Is there a complete gap above band 1 of a hexagonal lattice with plane group p3m1?

An atom in the infinite continuum has H = −∇² + V with

V = 0.4 [sin x − sin y − sin(x − y)] + 0.2 [cos(2x − y) + cos(x − 2y) + cos(x + y)].

The coordinates are the phases bᵢ·r of the cell's reciprocal basis, so ∇² = ∂x² + ∂x∂y + ∂y², with energies in units of ħ²b₁²/2m. Reciprocal vectors G = (h, j) have integer entries, and |G|² = h² + hj + j². Bound Δ = min E₂(k) − max E₁(k), over the whole Brillouin zone of the primitive cell.

Bounds are rounded outwards (lower ones down, upper ones up), and squared distances are rounded up. Percentages and bounds on Δ come from the printed numbers, unless marked “before rounding” or “by slope”.

Term by term V ≥ −(0.4×3 + 0.2×3) = −1.8, and subdividing the cell proves V ≥ v = −0.657. Treated as separate oscillators (uncertified), the wells give no gap above band 1, to the digits shown.

well at (in units of π) | per primitive cell | V | curvatures κ | quanta √(2κ) | lowest level
(0.85, 0.42) | 3 | −0.656 | 0.181, 0.604 | 0.602, 1.10 | 0.195

Symmetry and time reversal leave 1/12 of the zone, a triangle with corners Γ = (0, 0), M = (1/2, 0) and K = (1/3, 1/3), where |k|² ≤ 1/3. Plane waves up to a cutoff give upper bounds. On the rest H(k) ≥ d(G) = (|G| − |k|max)² − 0.657. If every d exceeds 0.8, subtracting Σ V|G⟩⟨G|V/(d − 0.8) over them (Schur) gives a lower matrix, whose levels below 0.8 are lower bounds at every k. Where a coarse search puts the edges, the two matrices give:

G² up to | waves | least d | E₁ at K | E₂ at M
3 | 13 | (√4 − 0.577)² − 0.657 ≈ 1.4 | [−0.093, −0.065] | [0.202, 0.264]
4 | 19 | (√7 − 0.577)² − 0.657 ≈ 3.6 | [−0.0726, −0.0697] | [0.2488, 0.2508]
13 | 55 | (√16 − 0.577)² − 0.657 ≈ 11.1 | [−0.071374, −0.071372] | [0.249705, 0.249706]

With 55 waves, the symmetry points and corners show that Δ ≤ 0.25 + 0.072 = 0.322:

k | levels for V = 0 | E₁ | E₂
Γ | 0, 1 (×6) | [−0.193, −0.192] | [0.659, 0.660]
M | 1/4 (×2) | [−0.090, −0.089] | [0.249, 0.250]
K | 1/3 (×3) | [−0.072, −0.071] | [0.261, 0.262]

In between, use that H(k) − |k|² is affine in k. Cut the domain into six cells and freeze the lowest state of each centre. Its energy is at least E₁ and convex in k, so the corners prove E₁ ≤ −0.041:

corners | top Ritz value there
Γ, (1/4, 0), (1/6, 1/6) | −0.182, −0.146, −0.130
(1/6, 1/6), (1/3, 1/12), (1/4, 1/4) | −0.131, −0.103, −0.083
(1/4, 0), M, (1/6, 1/6) | −0.143, −0.041, −0.128
(1/4, 1/4), (1/3, 1/12), K | −0.088, −0.091, −0.042
(1/3, 1/12), (5/12, 1/6), K | −0.084, −0.076, −0.048
(1/3, 1/12), M, (5/12, 1/6) | −0.093, −0.081, −0.073

For E₂, cut the domain afresh, and in each cell add to the lower matrix a large multiple of the projector on the centre's lowest state. That has rank one, so the least eigenvalue μ is still at most E₂. For any point c, μ − |k − c|² is concave in k, so its least value at the corners bounds the whole cell. With rounded entries this gives E₂ ≥ 0.220:

corners | μ there | c | squared distance to c | least difference
Γ, (1/4, 0), (1/6, 1/6) | 0.651, 0.408, 0.377 | (1/6, 1/6) | 0.084, 0.021, 0 | 0.377
(1/6, 1/6), (1/3, 1/12), K | 0.366, 0.296, 0.229 | K | 0.084, 0.063, 0 | 0.229
(1/4, 0), (1/3, 1/12), (1/6, 1/6) | 0.409, 0.290, 0.383 | (1/3, 1/12) | 0.021, 0, 0.021 | 0.290
(1/4, 0), (3/8, 0), (1/3, 1/12) | 0.404, 0.294, 0.294 | (0.35, 0.04) | 0.016, 0.002, 0.002 | 0.292
(1/3, 1/12), M, K | 0.281, 0.245, 0.240 | (0.41, 0.18) | 0.023, 0.025, 0.018 | 0.220
(3/8, 0), M, (1/3, 1/12) | 0.293, 0.234, 0.294 | M | 0.016, 0, 0.021 | 0.234

Conversely, E₁ ≥ −0.07137328 at K and E₂ ≤ 0.24970543 at M, so Δ ≤ 0.32107871. The slack is the distance to that, as a share of its size. Now bisect the worst cell repeatedly, each half keeping its parent's bound if that is better. Here the corner values and distances aren't rounded. For comparison, the last column uses only that √(E + 0.657) has slope at most 1 in k, with at least as many cells.

cells | max E₁ ≤ | min E₂ ≥ | Δ ≥ | slack | time | Δ ≥, by slope
1 + 1 | 0.018 | 0.184 | 0.166 | 48% | 6 ms | −0.752
6 + 6 | −0.041 | 0.222 | 0.263 | 18% | 53 ms | −0.147
24 + 24 | −0.07125 | 0.24942 | 0.32067 | 0.13% | 0.2 s | 0.144
100 + 100 | −0.07137279 | 0.24970504 | 0.32107783 | 0.00027% | 0.9 s | 0.255

So 0.32107783 ≤ Δ ≤ 0.32107871, and the gap is complete. Before rounding, the cutoff's uncertainty in the two levels behind the upper bound makes up nearly all of this interval. Discarding the cells whose bounds rule them out puts the maximum within 0.0023 of K and the minimum within 0.0023 of M, up to symmetry, so the gap is indirect.

The same proof at other depths gives:

V scaled by | max E₁ | min E₂ | Δ
0.25 | [0.242, 0.243] | [0.282, 0.283] | [0.039, 0.041]
0.5 | [0.142, 0.143] | [0.288, 0.289] | [0.145, 0.147]
0.75 | [0.038, 0.039] | [0.276, 0.277] | [0.237, 0.239]
1 | [−0.07137328, −0.07137279] | [0.24970504, 0.24970543] | [0.32107783, 0.32107871]